The dipole moment μ_z of NCl₂⁺ from energy bounds alone

NCl₂⁺ lies in the yz plane, with z pointing from N along the bisector of its two equal bonds. It has N–Cl = 1.63 Å and ∠ClNCl = 118°. Ĥ is the Coulomb Hamiltonian of 10 electrons (30 more are frozen) in 9 orbitals: 8a₁² 2b₁² 7b₂² 2a₂² 9a₁² of Hartree–Fock (RHF) in cc-pVDZ, and the span of their 4 most occupied MP2 natural virtuals. Its rounded integrals define a finite-basis problem, not the continuum one. Energies are in mEh, with totals counted from E(RHF) = −972.953 Eh. The Fock levels are 8a₁ −935 (53% on N), 2b₁ −872 (69% on Cl), 7b₂ −758 (100% on Cl), 2a₂ −749 (100% on Cl), 9a₁ −732 (72% on Cl), 3b₁ −272 (67% on N), 10a₁ 25 (62% on Cl), 8b₂ 102 and 11a₁ 532. Percentages are uncertified weights of orbitals on sets of like atoms and, below, of vectors in excitations i → a of the RHF determinant (only the largest are listed).

ψ is the lowest of 1380 ¹A₁ states (in C₂v), and A is the dipole moment μ_z, Σqz over all charges q, about the centre of nuclear charge (in D). Operators are projected on these states. Enclose ⟨A⟩ in ψ from the concavity of the lowest energy of Ĥ + λA, using a sharp floor under the second level and these trial states, found anew at each λ in fixed orbitals: configuration interaction with at most a given number of unpaired electrons, the seniority. Bounds are rounded outwards. Widths are taken from the printed bounds; other table entries, intermediate steps and diagnostics use unrounded values.

As exceptions, the worked example's bounds on ⟨A⟩, its δ, each λ* and ratios quoted in the text come from the printed numbers. The Ritz bound U is rounded up, and Temple's L down.

Shell by shell, RHF gives −3.639 (frozen electrons) + 2×2.133 (8a₁) + 2×0.650 (2b₁) − 2×0.417 (7b₂) − 2×0.583 (2a₂) + 2×0.404 (9a₁) ≈ 0.74. A's spectrum lies between A₋ = −9.5 and A₊ = 11.4. With ψ as a trial state, the lowest ¹A₁ level of Ĥ + λ(A − 0.7) obeys E₀(λ) ≤ E₀(0) + λ(⟨A⟩ − 0.7). So ⟨A⟩ is enclosed by a Ritz bound U ≥ E₀(0) and Temple's L = E − σ²/(β − E) ≤ E₀(±λ), where E and σ are a trial state's mean energy and spread. β is the second level (at λ = 0, 78% 9a₁² → 3b₁²) rounded down, and is proved by an untimed Cholesky factorization after lifting the lowest state. λ is in mEh per D.

Seniority 2 (406 functions) has U = −35.7. At λ = 100, L = −157.79 − 178.51²/(48 + 157.79) ≈ −312.7, so ⟨A⟩ ≥ 0.7 + (−312.7 + 35.7)/100 ≈ −2.1. At λ = −100, L = −221.08 − 182.73²/(−45 + 221.08) ≈ −410.8, so ⟨A⟩ ≤ 0.7 + (−35.7 + 410.8)/100 ≈ 4.5.
λ | E | σ | β | L | ⟨A⟩
−200 | −614.1 | 264 | −477 | −1120.6 | ≤ 6.2
−100 | −221.1 | 183 | −45 | −410.8 | ≤ 4.5
−50 | −91.5 | 195 | 120 | −270.9 | ≤ 5.5
−20 | −48.0 | 202 | 184 | −224.3 | ≤ 10.2
0 | −35.8 | 201 | 202 | −206.5 | –
20 | −37.3 | 195 | 200 | −198.3 | ≥ −7.5
50 | −63.7 | 182 | 166 | −207.4 | ≥ −2.8
100 | −157.8 | 179 | 48 | −312.7 | ≥ −2.1
200 | −456.3 | 332 | −347 | −1467.2 | ≥ −6.5

Summed over excited states, the uncertified curvature −E₀″(0) is χ = 2×0.380²/274 (78% 9a₁² → 3b₁²) + 2×1.30²/313 (56% 2b₁ → 3b₁) + 2×0.994²/519 (76% 7b₂ → 8b₂) + 2×1.13²/621 (34% 8a₁ → 10a₁) + … ≈ 0.0294. If the uncertainty δ = U − L(0) = 170.8 and χ stayed constant, ±λ would give a width of 2δ/λ + χλ, which is least, 6.3, at λ* = √(341.6/0.0294) ≈ 110. Of the actual 6.6, rounding aside, about 45% comes from the errors of L, 44% from curvature and the rest from the error of U.

For each trial space, trying round λ in a range set by λ*, the excitation gap and A's spread, and with the width in units of 0.272, the distance from RHF's 0.738 to the uncertified true 1.010:
trial | dimension | ms each | δ | λ* | best λ tried | lower | upper | width
RHF | 1 | <0.1 | 410 | 170 | ±50 | A₋ | A₊ | 77
seniority 0 | 126 | 1 | 200 | 120 | ±50 | −7 | 10 | 62
seniority 2 | 406 | 8 | 170 | 110 | ±100 | −2.1 | 4.5 | 24
seniority 4 | 1006 | 110 | 4.4 | 17 | ±20 | 0.4 | 1.6 | 4.4
seniority 6 | 1366 | 270 | 0.28 | 4.4 | ±5 | 0.88 | 1.14 | 0.96

From seniority 2 to seniority 6, δ shrinks 610-fold and the width 25-fold. The RHF value, 0.738, is first excluded by seniority 6, and that proves that correlation in this space raises ⟨A⟩ by 0.14 to 0.41 D. ⟨A⟩ is positive, as seniority 4 is the first to prove. Of the uncertified shift, 0.272, changes of occupation (chiefly 2b₁ −0.054, 2a₂ −0.038, 9a₁ −0.033, 3b₁ +0.099 and 10a₁ +0.033) supply 0.102. The other 0.170 is off-diagonal, A_pq times the density matrix, with its largest terms from 2b₁–3b₁ (2×1.80×0.128 ≈ 0.46) and 8a₁–10a₁ (2×0.943×(−0.0530) ≈ −0.10).